Zero-point energy of ²⁴Mg¹⁴N⁻ from local energies

The ³Π state of ²⁴Mg¹⁴N⁻, not rotating and with electron spin ignored, is modelled in cm⁻¹ on the whole line by

H = −6.178 d²/dx² + V, V = 11180y² + 200y⁴, y = 1 − e⁻ˣ < 1.

Here x = 1.8(r − 1.987) for a bond length r in Å, and the reduced mass 8.8413 u gives the kinetic coefficient K = 6.178. V was fitted to B3LYP/def2-TZVPPD energies from 1.73 to 2.52 Å (rms error 4 cm⁻¹ about its unrounded minimum) and made to keep a single well outside that range; the rounded numbers define H.

Enclose the lowest eigenvalue E₀, and test the spectroscopic formulas for ²⁴Mg¹⁴N⁻ against it. All claims are about this model, not about experiment.

Bounds, including any figure marked "at least", are rounded outwards (lower ones down, upper ones up). Slacks and percentages come from the printed numbers.

Expanding, V = 11180(x² − x³ + 0.6012x⁴ + …). Perturbation theory then gives levels Y₀₀ + ωₑ(v + ½) − ωₑxₑ(v + ½)², with ωₑ = 2√(6.178·11180) = 525.623592, ωₑxₑ = 6.012222 and Dunham's constant Y₀₀ = 0.041445.

A Morse curve D(y − η)² has levels (2v + 1)√(KD)(1 − η) − K(v + ½)². With D = 11185 and η = 0, V minus that curve is about −5y² + 200y⁴, which is at least −0.04 (lowest at y = −0.112). So

E₀ ≥ √(6.178·11185) − 6.178/4 − 0.04 ≥ 261.286.

For A = d/dx + W(y), H = K A†A + U with U = V − KW² + K(1 − y)dW/dy, so E₀ ≥ min U. A linear W repeats the Morse comparison. A term wy² in W keeps U bounded below for |w| < √(200/6.178) = 5.69. Take

W = −0.5 + 42.55y,
U ≈ 261.3294 − 5.284y² + 200y⁴.

U has minima 261.2945 at y = −0.115 and 261.2945 at y = 0.115, so E₀ ≥ 261.294. That removes 13% of the Morse bound's slack. It is still 0.055 under the best upper bound below, 261.349474. In an uncertified grid solution the discarded K⟨A†A⟩ accounts for 3.0×10⁻⁵ cm⁻¹, and the rest is the mean of U above the bound.

From above, take φ = exp(−42.1x − 42.6e⁻ˣ). Integrating by parts, 85.2⟨yⁿ⁺¹⟩ = (1 − n)⟨yⁿ⟩ + n⟨yⁿ⁻¹⟩, so ⟨y⟩ = 0.01174, ⟨y²⟩ = 0.01173708920, ⟨y³⟩ = 0.0001378 and ⟨y⁴⟩ = 0.000410044. The kinetic energy is 6.178·42.1/2, and

E₀ ≤ ⟨H⟩ ≈ 130.0469000 + 131.2206573 + 0.0820088, at most 261.349567.

The local energy Hφ/φ ≈ 261.64 − 31.59y² + 200y⁴ has variance σ² = 0.10292. Also V ≥ 11200y² − 1, which puts E₁ above 774.2. Temple's inequality, E₀ ≥ ⟨H⟩ − σ²/(E₁ − ⟨H⟩), then lowers ⟨H⟩ by 0.10292/(774.2 − 261.349567) ≈ 0.0002007, to E₀ ≥ 261.349365.

Now multiply φ by a polynomial F(y). Any positive ψ gives Barta's bound E₀ ≥ min Hψ/ψ, which is the factorization with W = −ψ′/ψ; a linear program chooses F for it. Temple's bound uses the F of lowest energy (Ritz's). Each slack is the distance below 261.349474, relative to the anharmonic shift |E₀ − ωₑ/2| = 1.46.

degree ≤ | Barta | slack | Temple | slack | Ritz (upper) | time
0 | 260.39 | 66% | 261.349365 | 0.0075% | 261.349567 | 100 ms
2 | 261.283 | 4.6% | 261.349426 | 0.0033% | 261.349488 | 300 ms
4 | 261.302 | 3.3% | 261.349472 | 0.00014% | 261.349475 | 1.6 s
6 | 261.3478 | 0.11% | 261.349473 | 6.8×10⁻⁵% | 261.349474 | 600 ms
8 | 261.349403 | 0.0049% | 261.349473 | 6.8×10⁻⁵% | 261.349474 | 1.1 s

Barta's certificate for degree ≤ 4 is F = 1 + 0.00017y + 0.0254y² + 0.0213y³ + 0.0022y⁴. Its local energy dips to 261.3022 at y = −0.117 and 261.3023 at y = 0.098, while φ has an rms width of 0.11 in y. Sturm's theorem shows that neither F nor (H − 261.302)(Fφ)/φ has a root with y ≤ 1.

Barta's bound passes Temple's for φ alone at degree 8. For ²⁴Mg¹⁴N⁻ the best enclosure is 261.349473 ≤ E₀ ≤ 261.349474 cm⁻¹. Hence ωₑ/2 = 262.81 is too high by at least 1.4, ωₑ/2 − ωₑxₑ/4 = 261.3087 is too low by at least 0.040 and ωₑ/2 − ωₑxₑ/4 + Y₀₀ = 261.350186 is too high by at least 0.00071.

Gaps and ratios use the printed bounds unless stated. Intermediate decimals and uncertified values are each rounded from full precision, but the tested formulas use the printed constants. The final lower bound is the table's at degree 6, and the worked certificates are lower rungs.